Two strictly correlated electrons in a harmonic dot

In the continuous plane, two electrons have the angle-averaged density ρ of oscillator orbitals of unit length. By radial nodes and angular momentum, the occupations are 1 in (0, 0) and 1 in (1, 0). Pairs at distance d repel with w = 1/d. V is the least mean repulsion of any plan, a joint distribution of the two positions with density ρ.

Bounds on the repulsion are rounded outwards (lower ones down, upper ones up). Gaps come from the printed numbers.

The distance is at most r₁ + r₂, with equality on opposite sides of the centre. Its mean is therefore at most ∫rρ ≈ 1·0.8862 + 1·1.551 ≈ 2.437, and as w is falling and convex, V ≥ w(∫rρ) ≥ 0.410. Placing the second electron at −r₁ gives V ≤ ∫ρ/(4r) ≤ 0.776. Convexity also makes it best to match small radii with large ones, since swapping partners brings two distances closer together whenever one pair has both larger radii. With N(r) the mean number within r, the optimal plan has N(r₁) = t and N(r₂) = 2 − t, for t uniform in (0, 1). The two radii meet at r = 1.15.

To bound its energy, cut t into K equal slices. Since w is convex, a pair's mean repulsion in a slice is at least w at its mean distance (Jensen), and at most the chord of w there, drawn across all distances that the positions' ranges allow (w at the least, if they are unbounded). For K = 5, with the chords from unrounded radii:
t | inner radius | outer radius | mean distance | repulsion ≥ | ≤
0 to 0.2 | 0 to 0.334 | 2.20 to ∞ | 0.2177 + 2.498 | 0.368 | 0.455
0.2 to 0.4 | 0.334 to 0.505 | 1.91 to 2.20 | 0.4214 + 2.046 | 0.405 | 0.409
0.4 to 0.6 | 0.505 to 0.675 | 1.67 to 1.91 | 0.589 + 1.79 | 0.420 | 0.424
0.6 to 0.8 | 0.675 to 0.878 | 1.43 to 1.67 | 0.772 + 1.55 | 0.430 | 0.435
0.8 to 1 | 0.878 to 1.15 | 1.15 to 1.43 | 1.01 + 1.29 | 0.434 | 0.442

Averaging over the slices, with the last upper bound standing for V in gap/V:
K | V ≥ | V ≤ | gap/V | time
1 | 0.410 | 0.871 | 112% | <0.01 s
2 | 0.411 | 0.511 | 24% | <0.01 s
5 | 0.4114 | 0.4330 | 5.2% | 0.01 s
20 | 0.41205 | 0.41453 | 0.60% | 0.05 s
100 | 0.412106 | 0.412373 | 0.065% | 0.2 s
500 | 0.412114 | 0.412149 | 0.0085% | 1 s

The dual certificate is the Kantorovich potential u, with u′(r) = w′(r + f), where f is the partner's radius, and u(∞) = 0. Then u(r₁) + u(r₂) − w(d) is greatest on the plan, where it equals 0.813, so V = ∫ρu − 0.813. Uncertified values:
r | N(r) | f | w(r + f) | u(r) | u(f)
0.071 | 0.010 | 3.004 | 0.325 | 0.806 | 0.331
0.16 | 0.050 | 2.627 | 0.359 | 0.796 | 0.376
0.29 | 0.155 | 2.292 | 0.387 | 0.778 | 0.422
0.42 | 0.297 | 2.045 | 0.406 | 0.757 | 0.461
0.55 | 0.454 | 1.84 | 0.418 | 0.735 | 0.496
0.67 | 0.595 | 1.68 | 0.426 | 0.714 | 0.525
0.82 | 0.748 | 1.495 | 0.432 | 0.686 | 0.559
1 | 0.896 | 1.30 | 0.435 | 0.652 | 0.595
1.2 | 1.035 | 1.10 | 0.435 | 0.614 | 0.634
1.6 | 1.339 | 0.732 | 0.429 | 0.539 | 0.702
1.9 | 1.593 | 0.511 | 0.415 | 0.486 | 0.742
2.3 | 1.849 | 0.286 | 0.387 | 0.421 | 0.778